Forces and potentials from energy bounds for ¹Σ⁺ and ³Σ⁺ in two electrons on charges 3/2, 1 and 1 (line, R = 2.5 bohr)

Two electrons move in the continuum around fixed point charges: X(1), X(2) and X(3) lie on a line in that order, with spacing R, where R = 2.5. In atomic units Ĥ = h₁ + h₂ + 1/r₁₂, with h = −∇²/2 − (3/2)/r_X(1) − 1/r_X(2) − 1/r_X(3). Energies omit the Coulomb energy among the centres, 1/2.5 + (3/2)/2.5 + (3/2)/5 = 1.3. The point group is C∞v, of whose rotations about the z axis only multiples of 45° are used to sort the states. In each of the sectors ¹Σ⁺ (totally symmetric) and ³Σ⁺, the levels are E₀ ≤ E₁ ≤ …, with each multiplet counted once. What does an enclosure of E₀ prove about the exact state?

Bounds are rounded outwards (lower ones and ρ down, upper ones up), and the factor 2λ + 2c − s is rounded up. Relative widths come from the printed numbers.

Certified lower bounds on the levels of h include −1.7626 (1σ), −1.4159 (2σ) and −1.0762 (3σ). Their sums bound the levels of Ĥ, as the repulsion is positive. Bazley's projection, 1/r₁₂ ≥ (Q r₁₂ Q)⁻¹ with Q spanned by the pairs of 38 orbitals, restores part of it:

sector | some low configurations without repulsion | Bazley's E₀ ≥ | Bazley's E₁ ≥
¹Σ⁺ | (1σ)² −3.5252, 1σ 2σ −3.1785, 1σ 3σ −2.8388 | −2.9390 | −2.7066
³Σ⁺ | 1σ 2σ −3.1785, 1σ 3σ −2.8388, 2σ 3σ −2.4921 | −2.8606 | −2.5555

A normalized ψ of K correlated Gaussians has λ = ⟨Ĥ⟩ and r = (Ĥ − λ)ψ. Even with half its kinetic energy, h is certified to stay above −3.3. So with T the electrons' kinetic energy and any s > 0, Ĥ + c ≥ (T + s)/2 for c = 6.6 + s/2. Given ρ ≤ E₁ and μ ≥ ⟨r|(Ĥ + c)⁻¹|r⟩, the weighted Temple inequality bounds λ − E₀ by ε = μ(ρ + c)/(ρ − λ). Where Bazley's bound on E₀ is closer, ε is the distance to that. The part χ of ψ orthogonal to the exact state lies above ρ and has ⟨χ|Ĥ − E₀|χ⟩ ≤ ε, so ‖χ‖² ≤ b = ε/(ρ − λ) and ⟨χ|T|χ⟩ ≤ τ = 2ε + (2λ + 2c − s)b. By hydrogen's inequality ⟨χ|1/r|χ⟩ ≤ ‖χ‖‖∇χ‖, its 1/r₁₂ is at most √(bτ), and its Σ1/r over both electrons twice that. For an operator A ≥ 0, √⟨A⟩ obeys the triangle inequality, so the exact mean lies between the two values (√⟨ψ|A|ψ⟩ ± √⟨χ|A|χ⟩)², once the larger is divided by 1 − b. Each step is rounded outwards, with μ covering the rounding of λ, and each ± has one more unit in its last digit for the rounding of the root before it.

¹Σ⁺ has ρ = −2.707, s = 2 and c = 7.6. Some smaller bases give:

K | λ | μ | ε | b | τ | √(T in ψ) ± √τ | exact T
32 | −2.9256 | 0.00316 | 0.0134 | 0.0613 | 0.478 | 1.234 ± 0.693 | [0.2, 4.0]
64 | −2.92690 | 0.000386 | 0.00859 | 0.0391 | 0.305 | 1.235 ± 0.554 | [0.4, 3.4]
128 | −2.927055 | 3.49×10⁻⁵ | 0.000777 | 0.00354 | 0.0276 | 1.235 ± 0.168 | [1.13, 1.98]

At K = 256 (22 s), λ = −2.9270676 and μ = 3.34×10⁻⁶. Rounding up, ε = 0.0000743, b = 0.0000743/0.2200676 = 0.000338, τ = 2·0.0000743 + 7.35·0.000338 = 0.00264 and √(bτ) = 0.000945.

A | mean in ψ | its root ± √(bound in χ) | exact mean | relative width
T | 1.52477 | 1.2348 ± 0.0515 | [1.40, 1.66] | 17%
1/r₁₂ | 0.40548 | 0.6368 ± 0.0309 | [0.367, 0.446] | 19%
Σ1/r_X(1) | 1.87581 | 1.3696 ± 0.0436 | [1.75, 2.00] | 13%
Σ1/r_X(2) | 1.31827 | 1.1482 ± 0.0436 | [1.22, 1.43] | 16%
Σ1/r_X(3) | 0.72532 | 0.8517 ± 0.0436 | [0.65, 0.81] | 22%

³Σ⁺ has ρ = −2.556, s = 2 and c = 7.6. Some smaller bases give:

K | λ | μ | ε | b | τ | √(T in ψ) ± √τ | exact T
32 | −2.8567 | 0.00185 | 0.0039 | 0.0130 | 0.106 | 1.302 ± 0.327 | [0.9, 2.7]
64 | −2.85743 | 0.000232 | 0.00317 | 0.0106 | 0.0858 | 1.302 ± 0.294 | [1.0, 2.6]
128 | −2.857524 | 2.01×10⁻⁵ | 0.000337 | 0.00112 | 0.00907 | 1.3020 ± 0.0954 | [1.45, 1.96]

At K = 256 (21 s), λ = −2.8575315 and μ = 2.00×10⁻⁶. Rounding up, ε = 0.0000335, b = 0.0000335/0.3015315 = 0.000112, τ = 2·0.0000335 + 7.49·0.000112 = 0.000906 and √(bτ) = 0.000319.

A | mean in ψ | its root ± √(bound in χ) | exact mean | relative width
T | 1.69511 | 1.3020 ± 0.0302 | [1.61, 1.78] | 10%
1/r₁₂ | 0.29248 | 0.5408 ± 0.0180 | [0.273, 0.313] | 14%
Σ1/r_X(1) | 1.78988 | 1.3379 ± 0.0254 | [1.72, 1.86] | 7.8%
Σ1/r_X(2) | 1.23703 | 1.1122 ± 0.0254 | [1.18, 1.30] | 9.7%
Σ1/r_X(3) | 0.92327 | 0.9609 ± 0.0254 | [0.875, 0.973] | 11%

The total energy E is E₀ ∈ [λ − ε, λ] plus the centres' own 1.3. The virial theorem gives the force on a uniform stretch, −R dE/dR = E + ⟨T⟩:

state | E | E + ⟨T⟩ | dE/dR | the frame tends to
¹Σ⁺ | [−1.6272, −1.6270] | [−0.2272, 0.0330] | [−0.02, 0.10] | undecided
³Σ⁺ | [−1.5576, −1.5575] | [0.0524, 0.2225] | [−0.089, −0.020] | expand

The exact means are ordered (with overlapping ones in braces) as follows.
T: {¹Σ⁺, ³Σ⁺}
1/r₁₂: ³Σ⁺ < ¹Σ⁺
Σ1/r_X(1): {³Σ⁺, ¹Σ⁺}
Σ1/r_X(2): {³Σ⁺, ¹Σ⁺}
Σ1/r_X(3): ¹Σ⁺ < ³Σ⁺